Cutting an 11-site piece of the square lattice into fragments: lower bounds in the attractive Hubbard model

The sites, with one orbital each, lie on a square grid:

 1   2       3
 4   5   6   7   8
     9  10  11

The 13 nearest-neighbour bonds are 1–2, 4–5–6–7–8, 9–10–11, 1–4, 2–5, 3–7, 5–9, 6–10 and 7–11. The Hamiltonian is H = −t Σ hᵢⱼ + U Σ nᵢ↑nᵢ↓, where hᵢⱼ = Σσ (c†ᵢσ cⱼσ + h.c.) hops along a bond. Here t = 1 and U = −2, so energies are in units of t.

We bound E₀, the lowest energy of this finite lattice model with six electrons, using interacting pieces of at most six sites.

Bounds are rounded outwards (lower ones down, upper ones up, after a tiny safety margin that can shift even round values). Gaps and percentages come from the printed numbers.

From above, the best determinant found gives −13.819 and a Lanczos vector of spin 0 over 27,225 determinants gives E₀ ≤ −14.226, with a hopping energy of −11.3. For a lower bound, put xᵢ = nᵢ − 1 and qᵢ = xᵢ²/2. Since Σxᵢ = −5, the on-site terms equal −2Σqᵢ + 5, and any multiple μ(Σxᵢ + 5) can be subtracted. If H is cut into pieces, E₀ is at least the sum of their lowest eigenvalues, each taken over all electron numbers N and spins S (Anderson's bound).

Start with the bonds. Each term is shared equally among those of the 13 pieces that contain it. Here μ = −1.8, which leaves a constant of 14. Like pieces share a row.

piece | how many | N, S | energy ≥
−h₁₂ − (q₁ + q₂) + 0.9(x₁ + x₂) | 2 | 0, 0 | −2.801
−h₂₅ − q₂ − 0.5q₅ + 0.9x₂ + 0.45x₅ | 4 | 2, 0 | −2.480
−h₃₇ − 2q₃ − 0.5q₇ + 1.8x₃ + 0.45x₇ | 2 | 0, 0 | −3.501
−h₅₆ − 0.5q₅ − (2/3)q₆ + 0.45x₅ + 0.6x₆ | 2 | 2, 0 | −2.321
−h₆,₁₀ − (2/3)(q₆ + q₁₀) + 0.6(x₆ + x₁₀) | 1 | 2, 0 | −2.361
−h₉,₁₀ − q₉ − (2/3)q₁₀ + 0.9x₉ + 0.6x₁₀ | 2 | 2, 0 | −2.493

So E₀ ≥ 14 − 2×2.801 − 4×2.480 − 2×3.501 − 2×2.321 − 2.361 − 2×2.493 = −20.513. The pieces' ground states disagree: ⟨q₇⟩ is 0.288 in {6, 7} but 0.500 in {7, 8} (the symmetry-averaged trial state has 0.303). Moving a little of a term to the piece where it contributes the higher energy raises the sum.

The next table tunes the shares, then adds a free-electron piece that spans the whole graph (its minimum is −Σ|one-electron levels|), and then lets overlapping pieces trade terms Sᵢ·Sⱼ, xᵢxⱼ and longer hops that cancel in the sum. Each entry has its own tuned μ. A piece that lies inside a larger one is dropped. A linking piece is a bond that those rings miss, with its neighbours if that makes at most six.

pieces | how many | sites in each | equal | tuned | free piece | trades | gap/hopping energy | seconds
bonds | 13 | 2 | −20.489 | −19.079 | −16.399 | −16.399 | 19% | 0.7
stars (a site and its neighbours) | 9 | 3–5 | −18.301 | −16.217 | −15.468 | −14.870 | 5.7% | 3.1
connected triples | 23 | 3 | −19.430 | −17.682 | −15.865 | −15.337 | 9.8% | 4.6
squares with linking pieces | 4 | 4–5 | −16.268 | −15.668 | −15.243 | −15.004 | 6.9% | 0.9
connected sets of four | 35 | 4 | −18.204 | −15.873 | −15.370 | −14.843 | 5.5% | 18
fused squares (joined in pairs where they share a bond) with linking pieces | 3 | 4–6 | −15.707 | −15.070 | −14.884 | −14.688 | 4.1% | 3.4

For the fused squares with linking pieces, the three steps remove 43%, 13% and 13% of the equal shares' gap. The connected sets of four end above the squares with linking pieces, although the latter have up to five sites.

Here is a whole certificate on the fused squares with linking pieces, with the shares from the column “trades” rounded. Here μ = −0.58, which leaves a constant of 7.9. A piece's slack is its mean in the trial state less its bound.

piece | copies | N, S | energy ≥ | slack
−0.98(h₁₂ + h₁₄) + 0.27h₁₅ + 0.03h₂₄ − 0.66(h₂₅ + h₄₅) − 2(q₁ + q₂ + q₄) − 1.24q₅ + 0.6x₁ + 0.61(x₂ + x₄) + 0.09x₅ | 1 | 2, 0 | −6.436 | 0.158
0.08(h₃₆ + h₆₈) − 0.89(h₃₇ + h₇₈) − 0.03(h₃₈ + h₆,₁₁) + 0.12(h₃,₁₁ + h₈,₁₁) − 0.29(h₆₇ + h₇,₁₁) − 2(q₃ + q₈) + 0.03q₆ − 2.17q₇ + 0.05q₁₁ + 0.55(x₃ + x₈) + 0.05x₆ + 0.64x₇ + 0.06x₁₁ + 0.01x₆x₇ + 0.06x₆x₁₁ + 0.13x₇x₁₁ + 0.36S₆·S₇ − 0.29S₆·S₁₁ + 0.63S₇·S₁₁ | 1 | 3, 1/2 | −5.368 | 0.044
−0.69h₅₆ − 0.02h₅₇ − 0.63h₅₉ + 0.18h₅,₁₀ − 0.04h₅,₁₁ − 0.57h₆₇ − 0.91h₆,₁₀ + 0.09h₆,₁₁ + 0.05h₇₉ + 0.14h₇,₁₀ − 0.6h₇,₁₁ − 1.01h₉,₁₀ + 0.04h₉,₁₁ − 0.87h₁₀,₁₁ − 0.76q₅ − 2.03q₆ + 0.17q₇ − 2(q₉ + q₁₀) − 2.05q₁₁ + 0.2x₅ + 0.59x₆ + 0.16x₇ + 0.55x₉ + 0.6x₁₀ + 0.52x₁₁ − 0.01x₆x₇ − 0.06x₆x₁₁ − 0.13x₇x₁₁ − 0.36S₆·S₇ + 0.29S₆·S₁₁ − 0.63S₇·S₁₁ | 1 | 5, 1/2 | −8.474 | 0.150
−0.02(h₁₂ + h₁₄) − 0.27h₁₅ − 0.03h₂₄ − 0.34(h₂₅ + h₄₅) − 0.08(h₃₆ + h₆₈) − 0.11(h₃₇ + h₇₈ + h₇,₁₁) + 0.03h₃₈ − 0.12(h₃,₁₁ + h₈,₁₁) − 0.31h₅₆ + 0.02h₅₇ − 0.37h₅₉ − 0.18h₅,₁₀ + 0.04h₅,₁₁ − 0.14(h₆₇ + h₇,₁₀) − 0.09h₆,₁₀ − 0.06h₆,₁₁ − 0.05h₇₉ + 0.01h₉,₁₀ − 0.04h₉,₁₁ − 0.13h₁₀,₁₁ − 0.02(x₁ + x₁₀) − 0.03(x₂ + x₄) + 0.03(x₃ + x₈ + x₉) + 0.29x₅ − 0.06x₆ − 0.22x₇ | 1 | free | −2.354 | 0.154

So E₀ ≥ 7.9 − 6.436 − 5.368 − 8.474 − 2.354 = −14.732. The slacks add up to 0.506, which is this certificate's gap, and 31% of that lies in the piece on {1, 2, 4, 5}. The best entry in the table of all the cuts gives −14.688 ≤ E₀ ≤ −14.226.